Is the CCSD density matrix that of any state? Isofulminic acid (HONC) with C–N at 1.7 Å, (8e, 7o)

The model geometry is planar Cs, with these bond lengths in Å: N–O 1.31; C–N 1.17; O–H 0.94. Angles: O–N–C 180°, H–O–N 110°. From there C–N is set to 1.7 Å, the pieces moving rigidly. H is the Coulomb Hamiltonian of 8 electrons in the 7 natural orbitals of a ¹A′ CASSCF/cc-pVDZ solution, with 7 inner orbitals (6 a′, 1 a″) kept full. This finite model is defined by its integrals in double precision, and its lower bounds say nothing about the continuum.

Orbitals (Cs labels; main atomic weights):
1 (a′): σ(C–N); C 2s 78%, N 2p 12%
2 (a′): mixed; N 2s 36%, C 2p 27%, N 2p 17%
3 (a′): in-plane π(C–N); N 2p 63%, C 2p 34%
4 (a″): π(C–N); N 2p 55%, C 2p 41%
5 (a″): π*(C–N); C 2p 58%, N 2p 37%
6 (a′): in-plane π*(C–N); C 2p 64%, N 2p 33%
7 (a′): σ*(C–N); C 2p 69%, N 2s 18%

The determinant Φ with occupations |2222000⟩ lies at −167.3775 hartree. E is H's lowest singlet eigenvalue, in millihartree (mEh) from there, and −E will be called the correlation energy. Which positivity conditions do the CCSD moments break, and does that take the CCSD energy below E?

Energy bounds are rounded outwards (lower ones down, upper ones up), and the Hartree–Fock, MP2, CCSD and CCSD(T) energies towards E. The bounds' gaps, and the percentages that follow, come from the printed numbers.

⟨H⟩ is linear in the one- and two-electron density matrices (the moments), so its minimum under conditions that every state obeys is a lower bound, here certified in interval arithmetic. The minimizing moments are called the optimum. With annihilators a, occupations n = a†a and their total N, ⟨B†B⟩ ≥ 0 for any linear combination B of monomials aa (D), a†a† (Q) or a†a (G). For aaa (T1) or a†aa (T2), the three-electron terms cancel in ⟨B†B + BB†⟩ ≥ 0. The moments are spin-invariant, and obey the sum rules ⟨X(N − 8)⟩ = ⟨XS_z⟩ = 0 for X = 1 or a†a.

Full CI (260 ¹A′ functions) gives a state Ψ with the leading weights |2222000⟩ 0.787, |2220200⟩ 0.053, |2211110⟩ 0.045, |2202020⟩ 0.045, |2121101⟩ 0.013, |2112011⟩ 0.013. Ψ proves E ≤ −220.21 and is numerically exact, so a lower bound's gap to that is its own slack. MP2, CCSD (iterated from the CISD amplitudes) and CCSD(T) are floating-point values for the same H, on the restricted Hartree–Fock solution that Φ relaxes to. Its HOMO–LUMO gap is 0.46 hartree. In mEh from Φ, it lies at −14.97, MP2 at −147.21, CCSD at −208.03 and CCSD(T) at −224.79.

The CCSD moments are symmetrized matrix elements between its left (Λ) and right states. They obey the sum rules and give its energy, but since the two states differ, squares need not be positive. Like the optima, they are uncertified. In this selection, n with no arrow counts both spins, and S is an orbital's spin.
rounded mean of | Ψ | CCSD | DQG+T1+T2 | DQG
n₁ | 1.983 | 1.986 | 1.982 | 1.965
n₂ | 1.941 | 1.951 | 1.939 | 1.927
n₃ | 1.813 | 1.871 | 1.802 | 1.797
n₄ | 1.795 | 1.806 | 1.789 | 1.776
n₅ | 0.212 | 0.197 | 0.218 | 0.240
n₆ | 0.197 | 0.138 | 0.207 | 0.221
n₇ | 0.060 | 0.050 | 0.063 | 0.074
a†₅↑a†₅↓a₄↓a₄↑ | −0.235 | −0.238 | −0.235 | −0.242
a†₆↑a†₆↓a₃↓a₃↑ | −0.218 | −0.178 | −0.220 | −0.226
a†₇↑a†₇↓a₂↓a₂↑ | −0.074 | −0.070 | −0.077 | −0.080
S₃·S₄ | −0.030 | −0.037 | −0.033 | −0.042
S₃·S₆ | −0.022 | −0.018 | −0.021 | −0.026

An eigenvalue is the least value of a condition's mean square over B with coefficients of norm 1. For the CCSD moments:
condition | eigenvalue | its operator B
D | −0.0048 | 0.76 a₆↓a₆↑ − 0.61 a₅↓a₅↑ − 0.15 a₄↓a₄↑ + 0.13 a₃↓a₃↑ + …
Q | −0.0053 | 0.81 a†₃↑a†₃↓ − 0.54 a†₄↑a†₄↓ + 0.15 a†₆↑a†₆↓ − 0.13 a†₅↑a†₅↓ + …
G | −0.0084 | 0.54 a†₃↑a₆↑ + 0.54 a†₃↓a₆↓ − 0.43 a†₄↑a₅↑ − 0.43 a†₄↓a₅↓ + 0.10 n₇↑ + …
T1 | −0.0041 | 0.60 a₅↓a₅↑a₃↑ − 0.54 a₆↑a₅↓a₄↑ + 0.44 a₆↑a₅↑a₄↓ − 0.21 a₆↓a₆↑a₃↑ + 0.19 a₆↑a₄↓a₄↑ + …
T2 | −0.013 | 0.44 n₆↑a₃↑ − 0.31 a†₄↓a₅↓a₃↑ + 0.28 a†₃↓a₆↓a₃↑ + 0.28 n₆↓a₃↑ − 0.25 a†₄↑a₅↑a₃↑ + …

CCSD violates D, for example on orbitals 3 [in-plane π(C–N)], 6 [in-plane π*(C–N)] and 7 [σ*(C–N)]. Take B₁ = a₃↓a₃↑, B₂ = a₆↓a₆↑ and B₃ = a₇↓a₇↑.
rounded mean of | Ψ | CCSD
B₁†B₁ = n₃↑n₃↓ | 0.8735 | 0.9028
B₂†B₂ = n₆↑n₆↓ | 0.0654 | 0.0362
B₃†B₃ = n₇↑n₇↓ | 0.0108 | 0.0083
B₁†B₂ = a†₃↑a†₃↓a₆↓a₆↑ | −0.2184 | −0.1783
B₁†B₃ = a†₃↑a†₃↓a₇↓a₇↑ | −0.0262 | −0.0220
B₂†B₃ = a†₆↑a†₆↓a₇↓a₇↑ | 0.0116 | 0.0101
For B = B₁ + 5B₂ − 3B₃, the last column gives ⟨B†B⟩ = 0.9028 + 25×0.0362 + 9×0.0083 − 10×0.1783 + 6×0.0220 − 30×0.0101 = −0.0715, against 0.2309 in Ψ.

CCSD violates Q, for example on orbitals 3 [in-plane π(C–N)] and 6 [in-plane π*(C–N)]. Take B₁ = a†₆↑a†₆↓ and B₂ = a†₃↑a†₃↓.
rounded mean of | Ψ | CCSD
B₁†B₁ = (1−n₆↑)(1−n₆↓) = 1 − n₆↑ − n₆↓ + n₆↑n₆↓ | 0.869 | 0.898
B₂†B₂ = (1−n₃↑)(1−n₃↓) = 1 − n₃↑ − n₃↓ + n₃↑n₃↓ | 0.061 | 0.032
B₁†B₂ = a₆↓a₆↑a†₃↑a†₃↓ = a†₃↑a†₃↓a₆↓a₆↑ | −0.218 | −0.178
In the last column the cross term's size exceeds the Cauchy–Schwarz limit √(0.898×0.032) = 0.170. For B = B₁ + 5B₂, ⟨B†B⟩ = 0.898 + 25×0.032 − 10×0.178 = −0.082, against 0.214 in Ψ.

CCSD violates G, for example on orbitals 3 [in-plane π(C–N)], 4 [π(C–N)], 5 [π*(C–N)] and 6 [in-plane π*(C–N)]. Take B₁ = a†₆↑a₃↓, B₂ = a†₄↑a₅↓ and B₃ = a†₃↑a₆↓.
rounded mean of | Ψ | CCSD
B₁†B₁ = n₃↓(1−n₆↑) = n₃↓ − n₃↓n₆↑ | 0.8768 | 0.9076
B₂†B₂ = (1−n₄↑)n₅↓ = n₅↓ − n₄↑n₅↓ | 0.0775 | 0.0735
B₃†B₃ = (1−n₃↑)n₆↓ = n₆↓ − n₃↑n₆↓ | 0.0688 | 0.0410
B₁†B₂ = a†₃↓a₆↑a†₄↑a₅↓ = −a†₃↓a†₄↑a₆↑a₅↓ | 0.0839 | 0.0924
B₁†B₃ = a†₃↓a₆↑a†₃↑a₆↓ = −a†₃↑a†₃↓a₆↓a₆↑ | 0.2184 | 0.1783
B₂†B₃ = a†₅↓a₄↑a†₃↑a₆↓ = −a†₃↑a†₅↓a₆↓a₄↑ | 0.0397 | 0.0426
For B = B₁ + 2B₂ − 6B₃, the last column gives ⟨B†B⟩ = 0.9076 + 4×0.0735 + 36×0.0410 + 4×0.0924 − 12×0.1783 − 24×0.0426 = −0.1148, against 0.4256 in Ψ.

CCSD violates T1, for example on orbitals 1 [σ(C–N)], 3 [in-plane π(C–N)], 6 [in-plane π*(C–N)] and 7 [σ*(C–N)]. Take B₁ = a₃↓a₃↑a₁↑, B₂ = a₆↓a₆↑a₁↑ and B₃ = a₇↓a₇↑a₁↑ (braces are anticommutators).
rounded mean of | Ψ | CCSD
{B₁†, B₁} = n₁↑n₃↑n₃↓ + (1−n₁↑)(1−n₃↑)(1−n₃↓) = 1 − n₁↑ − n₃↑ − n₃↓ + n₁↑n₃↑ + n₁↑n₃↓ + n₃↑n₃↓ | 0.8671 | 0.8964
{B₂†, B₂} = n₁↑n₆↑n₆↓ + (1−n₁↑)(1−n₆↑)(1−n₆↓) | 0.0669 | 0.0381
{B₃†, B₃} = n₁↑n₇↑n₇↓ + (1−n₁↑)(1−n₇↑)(1−n₇↓) | 0.0118 | 0.0089
{B₁†, B₂} = [n₁↑ + (1−n₁↑)]a†₃↑a†₃↓a₆↓a₆↑ = a†₃↑a†₃↓a₆↓a₆↑ | −0.2184 | −0.1783
{B₁†, B₃} = [n₁↑ + (1−n₁↑)]a†₃↑a†₃↓a₇↓a₇↑ = a†₃↑a†₃↓a₇↓a₇↑ | −0.0262 | −0.0220
{B₂†, B₃} = [n₁↑ + (1−n₁↑)]a†₆↑a†₆↓a₇↓a₇↑ = a†₆↑a†₆↓a₇↓a₇↑ | 0.0116 | 0.0101
For B = B₁ + 5B₂ − 3B₃, the last column gives ⟨B†B + BB†⟩ = 0.8964 + 25×0.0381 + 9×0.0089 − 10×0.1783 + 6×0.0220 − 30×0.0101 = −0.0250, against 0.2710 in Ψ.

The lower bounds L are:
conditions | L | gap over −E | seconds
DQ | −1248.83 | 467% | 0.2
DQG | −243.63 | 11% | 0.3
DQG+T1 | −236.63 | 7.5% | 0.6
DQG+T1+T2 | −224.04 | 1.7% | 3.2
Each comes with an identity ⟨H⟩ − L = a sum of squares, which holds for any moments that obey the sum rules. Split by condition, the certificates found give, in mEh:
certificate | moments | D | Q | G | T1 | T2 | rounding | ⟨H⟩ − L
DQ | Ψ | 317.13 | 711.49 | – | – | – | 0.00 | 1028.62
DQ | CCSD | 308.61 | 732.19 | – | – | – | 0.00 | 1040.80
DQG | Ψ | 0.39 | 7.48 | 15.54 | – | – | 0.01 | 23.42
DQG | CCSD | 0.41 | 7.94 | 27.25 | – | – | 0.00 | 35.60
DQG+T1 | Ψ | 0.00 | 1.84 | 8.23 | 6.34 | – | 0.01 | 16.42
DQG+T1 | CCSD | 0.00 | 2.54 | 22.43 | 3.63 | – | 0.00 | 28.60
DQG+T1+T2 | Ψ | 0.00 | 0.07 | 0.06 | 0.00 | 3.70 | 0.00 | 3.83
DQG+T1+T2 | CCSD | 0.00 | 0.42 | 0.24 | 0.00 | 15.35 | 0.00 | 16.01

CCSD is at least 12.18 mEh above E (about 5.5% of −E), although no state has its moments. Only DQG+T1+T2 shows that CCSD(T) is below E, and puts it at least 0.75 mEh below (about 0.34% of −E). MP2 is at least 73.00 mEh above E (about 33% of −E).